Low levels of a potential that changes its power, bounded by tangent power laws

In the continuum in three dimensions, H = −∇² + V(r) (ħ = 1, mass ½), with V(r) = 30r√(1 + r). A level (n,ℓ) has n radial nodes and angular momentum ℓ. Bound (0,0), (0,1), (1,0), (1,1), (1,2), (0,4), (2,1), (1,3) and (3,0), with errors relative to each level's kinetic energy.

Bounds are rounded outwards (lower ones down, upper ones up). Errors and gaps come from the printed numbers.

Here V′ = 15(2 + 3r)/√(1 + r) is positive, and V″ = 7.5(4 + 3r)/(1 + r)^(3/2). If V is a convex function of h(r), each tangent c + a h lies below V and bounds every level from below, by min–max. Concavity gives upper bounds. Any contact radius t is valid. The tables round the best t, and give the tangent's a and c, the level in the potential a h, and the bound that results. Errors are measured from the middle of the node count's intervals, in the last table.

For h = −1/r, rV″ + 2V′ = 7.5(8 + 24r + 15r²)/(1 + r)^(3/2) is positive, so V is convex in h. Then a = 15t²(2 + 3t)/√(1 + t) and c = 15t(4 + 5t)/√(1 + t). The Coulomb levels give E ≥ c − 0.25a²/N², with N = n + ℓ + 1. This is best where t³V′ = 15t³(2 + 3t)/√(1 + t) equals 2N².
level | N | t | a | c | level of a h | lower | error
(0,0) | 1 | 0.37 | 5.4563 | 27.739 | −7.443 | 20.29 | 60%
(0,1) | 2 | 0.57 | 14.43 | 46.74 | −13.01 | 33.7 | 35%
(1,0) | 2 | 0.57 | 14.43 | 46.74 | −13.01 | 33.7 | 81%
(1,1) | 3 | 0.72 | 24.665 | 62.59 | −16.90 | 45.6 | 62%
(1,2) | 4 | 0.86 | 37.26 | 78.51 | −21.69 | 56.8 | 49%
(0,4) | 5 | 0.98 | 50.5752 | 92.977 | −25.579 | 67.3 | 16%
(2,1) | 4 | 0.86 | 37.26 | 78.51 | −21.69 | 56.8 | 73%
(1,3) | 5 | 0.98 | 50.5752 | 92.977 | −25.579 | 67.3 | 42%
(3,0) | 4 | 0.86 | 37.26 | 78.51 | −21.69 | 56.8 | 91%

For h = r², rV″ − V′ = −7.5(4 + 6r + 3r²)/(1 + r)^(3/2) is negative, so V is concave in h. Then a = 7.5(2 + 3t)/(t√(1 + t)) and c = 7.5t(2 + t)/√(1 + t). The oscillator gives E ≤ c + M√a, with M = 4n + 2ℓ + 3. This is best where t³V′ = 15t³(2 + 3t)/√(1 + t) equals 0.5M².
level | M | t | a | c | level of a h | upper | error
(0,0) | 3 | 0.47 | 44.881 | 7.181 | 20.098 | 27.28 | 13%
(0,1) | 5 | 0.65 | 35.48 | 10.06 | 29.78 | 39.9 | 7.7%
(1,0) | 7 | 0.79 | 31.01 | 12.36 | 38.98 | 51.4 | 13%
(1,1) | 9 | 0.92 | 28.005 | 14.54 | 47.63 | 62.2 | 11%
(1,2) | 11 | 1.04 | 25.85 | 16.60 | 55.93 | 72.6 | 8.8%
(0,4) | 11 | 1.04 | 25.8513 | 16.602 | 55.929 | 72.54 | 3.1%
(2,1) | 13 | 1.15 | 24.24 | 18.53 | 64.00 | 82.6 | 11%
(1,3) | 13 | 1.15 | 24.24 | 18.53 | 64.00 | 82.6 | 7.4%
(3,0) | 15 | 1.25 | 23.00 | 20.31 | 71.94 | 92.3 | 12%

For h = r, V″ = 7.5(4 + 3r)/(1 + r)^(3/2) is positive, so V is convex in h. Then a = 15(2 + 3t)/√(1 + t) and c = −15t²/√(1 + t). By scaling, E ≥ c + ε a^(2/3), where ε is a node-count bound for −∇² + r.
level | ε | t | a | c | level of a h | lower | error
(0,0) | 2.3381 | 0.45 | 41.7304 | −2.523 | 28.130 | 25.60 | 4.7%
(0,1) | 3.3612 | 0.63 | 45.703 | −4.663 | 42.966 | 38.30 | 3.3%
(1,0) | 4.0879 | 0.75 | 48.19 | −6.38 | 54.13 | 47.7 | 6.6%
(1,1) | 4.8844 | 0.88 | 50.76 | −8.47 | 66.96 | 58.4 | 6.0%
(1,2) | 5.6297 | 1 | 53.033 | −10.61 | 79.47 | 68.8 | 5.2%
(0,4) | 5.7944 | 1.03 | 53.587 | −11.169 | 82.360 | 71.19 | 1.8%
(2,1) | 6.2076 | 1.09 | 54.68 | −12.33 | 89.43 | 77.1 | 6.6%
(1,3) | 6.3321 | 1.11 | 55.04 | −12.723 | 91.622 | 78.8 | 4.7%
(3,0) | 6.7867 | 1.18 | 56.28 | −14.15 | 99.67 | 85.5 | 7.6%

For h = r^(3/2), rV″ − V′/2 = −7.5(2 + r)/(1 + r)^(3/2) is negative, so V is concave in h. Then a = 10(2 + 3t)/(√t √(1 + t)) and c = 10t/√(1 + t). By scaling, E ≤ c + ε a^(4/7), where ε is a node-count bound for −∇² + r^(3/2).
level | ε | t | a | c | level of a h | upper | error
(0,0) | 2.7081 | 0.46 | 41.244 | 3.807 | 22.684 | 26.50 | 4.7%
(0,1) | 4.2509 | 0.64 | 38.263 | 4.998 | 34.113 | 39.12 | 2.3%
(1,0) | 5.5857 | 0.77 | 36.9186 | 5.788 | 43.918 | 49.71 | 4.2%
(1,1) | 6.9661 | 0.9 | 35.942 | 6.529 | 53.939 | 60.47 | 3.0%
(1,2) | 8.3108 | 1.02 | 35.251 | 7.177 | 63.642 | 70.82 | 2.3%
(0,4) | 8.4507 | 1.03 | 35.201 | 7.229 | 64.660 | 71.89 | 0.73%
(2,1) | 9.521 | 1.12 | 34.7847 | 7.692 | 72.356 | 80.05 | 2.9%
(1,3) | 9.6237 | 1.13 | 34.7424 | 7.743 | 73.086 | 80.83 | 1.8%
(3,0) | 10.732 | 1.22 | 34.39 | 8.19 | 81.03 | 89.3 | 3.4%

A validated node count gives the true levels. They are shown with the gap between the best bounds above, the uncertified kinetic energy and mean radius, and the local power 1 + rV″/V′ there:
level | E between | envelope gap | ⟨T⟩ | ⟨r⟩ | power
(0,0) | 26.052 and 26.053 | 9.4% | 9.62 | 0.444 | 1.25
(0,1) | 38.780 and 38.781 | 5.6% | 14.6 | 0.622 | 1.29
(1,0) | 48.926 and 48.927 | 11% | 18.7 | 0.736 | 1.31
(1,1) | 59.778 and 59.779 | 9.0% | 23.0 | 0.867 | 1.33
(1,2) | 70.206 and 70.207 | 7.4% | 27.2 | 0.986 | 1.35
(0,4) | 71.688 and 71.689 | 2.5% | 27.7 | 1.02 | 1.35
(2,1) | 79.146 and 79.147 | 9.6% | 30.8 | 1.07 | 1.36
(1,3) | 80.278 and 80.279 | 6.5% | 31.2 | 1.10 | 1.36
(3,0) | 88.11 and 88.12 | 11% | 34.5 | 1.16 | 1.37

Of the eight steps between these levels in order of energy, the envelopes prove (0,0) < (0,1), (0,1) < (1,0), (1,0) < (1,1), (1,1) < (1,2), (1,2) < (0,4), (0,4) < (2,1) and (1,3) < (3,0). Convexity in −1/r itself (Baumgartner–Grosse–Martin) puts (1,0) above (0,1), (2,1) above (1,2), (1,3) above (0,4) and (3,0) above (2,1), in fact by 10, 8.9, 8.6 and 9.0. Concavity in r² puts (1,2) below (0,4) and (2,1) below (1,3), in fact by 1.5 and 1.1.